Partition function of an Ising spin glass on a preferential-attachment graph

Spins σ = ±1 on sites a to k have H = −ΣJσσ′ over 18 bonds.
J = 1: bf, cd, dh
J = −1: ad, ae, ah, bc, bi, cg, cj, dg, dj, ei
J = 3: ac, de
J = −3: bk, cf, ik
Bound ln Z at kT = 2.

Bounds are rounded outwards (lower ones down, upper ones up), and the gaps between them come from the printed numbers.

As a trial state, keep only the tree ac, ah, bf, bk, cf, de, dg, dh, dj, ik. Correlations multiply along it, with t₁ = tanh(1/2) = 0.4621 and t₃ = tanh(3/2) = 0.9051, so the other bonds' J⟨σσ⟩ are: ad via h, t₁²; ae via hd, t₁²t₃; bc via f, t₁t₃; bi via k, −t₃²; cd via ah, −t₁²t₃; cg via ahd, −t₁³t₃; cj via ahd, −t₁³t₃; ei via dhacfbk, −t₁³t₃⁵. Gibbs–Bogoliubov adds (t₁² + t₁t₃ − t₃² − 2t₁³t₃ − t₁³t₃⁵)/T to 11 ln 2 + 5 ln cosh(3/2) + 5 ln cosh(1/2), so ln Z ≥ 12.289. Retuning the tree's correlations gives 12.416, with bf moving most, to 0.73.

If a random tree contains each bond with probability ρ, then H is the mean of tree models with couplings J/ρ, and convexity bounds ln Z from above. With the two trees
ac, bc, bf, bi, cd, cj, de, dg, dh, ik
ac, ad, ae, ah, bk, cf, cg, dj, ei, ik
equally likely, ln Z ≤ 11 ln 2 + 2 ln cosh(3/2) + (13/2) ln cosh(1) + (3/2) ln cosh(3) ≤ 15.620. Weighting all spanning trees by Π|J| makes ρ = |J| times the effective resistance: it runs from about 0.28 on cd to about 0.83 on cf. The unrounded values give 15.574.

Any n sites can hold Σρ ≤ n − 1, and within that limit the best ρ evens out |J|/ρ. Taking the densest part each time, and then contracting it, gives bi, bk, ik, with Σ|J| = 7 for two tree bonds; then ac, ad, ae, bc, bf, cd, cf, de, ei, with Σ|J| = 15 for five tree bonds; then the rest, with Σ|J| = 6 for three tree bonds. So ln Z ≤ 11 ln 2 + 2 ln cosh(7/4) + 5 ln cosh(3/2) + 3 ln cosh(1) ≤ 15.377, whatever the signs.

Splitting Z by the relative signs of some spins merges them into one, which feels the sum of their fields. Each line bounds one branch's ln Z with its own best ρ, after any constant ΣJσσ′/T among the merged spins.
b = k: field −c + f − 4i; −3/2 + 10 ln 2 + ln cosh(2) + 5 ln cosh(3/2) + 3 ln cosh(1) ≤ 12.3351
b = −k: field −c + f + 2i; 3/2 + 10 ln 2 + 4 ln cosh(3/2) + 2 ln cosh(5/4) + 3 ln cosh(1) ≤ 14.4261
b = k = f: field −4c − 4i; −1 + 9 ln 2 + 2 ln cosh(2) + 3 ln cosh(5/3) + 3 ln cosh(1) ≤ 12.216
b = k = −f: field 2c − 4i; −2 + 9 ln 2 + ln cosh(2) + 4 ln cosh(3/2) + 3 ln cosh(1) ≤ 10.287
b = −k = f: field −4c + 2i; 2 + 9 ln 2 + ln cosh(2) + 4 ln cosh(3/2) + 3 ln cosh(1) ≤ 14.287
b = −k = −f: field 2c + 2i; 1 + 9 ln 2 + 3 ln cosh(3/2) + 2 ln cosh(5/4) + 3 ln cosh(1) ≤ 12.378
b = k = f = a: field −c − d − e − h − 4i; −1 + 8 ln 2 + ln cosh(2) + 2 ln cosh(3/2) + 4 ln cosh(1) ≤ 9.3162
b = k = f = −a: field −7c + d + e + h − 4i; −1 + 8 ln 2 + ln cosh(7/2) + ln cosh(2) + 2 ln cosh(7/4) + 3 ln cosh(1) ≤ 12.1525
b = k = −f = a: field 5c − d − e − h − 4i; −2 + 8 ln 2 + ln cosh(5/2) + ln cosh(2) + 2 ln cosh(7/4) + 3 ln cosh(1) ≤ 10.1583
b = k = −f = −a: field −c + d + e + h − 4i; −2 + 8 ln 2 + ln cosh(2) + 2 ln cosh(3/2) + 4 ln cosh(1) ≤ 8.3162
b = −k = f = a: field −c − d − e − h + 2i; 2 + 8 ln 2 + ln cosh(3/2) + 2 ln cosh(5/4) + 4 ln cosh(1) ≤ 11.4073
b = −k = f = −a: field −7c + d + e + h + 2i; 2 + 8 ln 2 + ln cosh(7/2) + 3 ln cosh(3/2) + 3 ln cosh(1) ≤ 14.2207
b = −k = −f = a: field 5c − d − e − h + 2i; 1 + 8 ln 2 + ln cosh(5/2) + 3 ln cosh(3/2) + 3 ln cosh(1) ≤ 12.2265
b = −k = −f = −a: field −c + d + e + h + 2i; 1 + 8 ln 2 + ln cosh(3/2) + 2 ln cosh(5/4) + 4 ln cosh(1) ≤ 10.4073
The table sums Z over these branches and those of further splits, giving each its own retuned tree for the lower bound. The spins are picked greedily for the upper bound, in an untimed search. Gaps are relative to ln Z − 11 ln 2, which by enumeration is 5.275.
spins merged | ln Z ≥ | ln Z ≤ | gap | time
bk | 12.464 | 14.543 | 39% | 0.09 s
bkf | 12.515 | 14.544 | 38% | 0.2 s
bkfa | 12.709 | 14.537 | 35% | 0.3 s
bkfad | 12.882 | 13.752 | 16% | 0.4 s
bkfadc | 12.892 | 13.220 | 6.2% | 0.6 s
bkfadce | 12.900 | 12.901 | 0.019% | 0.1 s

Of seven rings of 3 bonds, acd and bik are frustrated; of six rings of 4 bonds, acde, acdh, acgd and acjd are frustrated. Enumeration gives the levels −20 (×6), −18 (×8), −16 (×38), −14 (×30), … and ln Z = 12.900. Bethe's choice ρ = 1 gives 13.463, which the bounds already show to be too high. At other temperatures, without branching, ln Z is bounded as follows.
T | tree ≥ | exact | reweighted ≤
8 | 8.00 | 8.06 | 8.25
4 | 9.04 | 9.24 | 9.97
1 | 21.61 | 22.06 | 28.77
1/2 | 41.40 | 41.82 | 56.70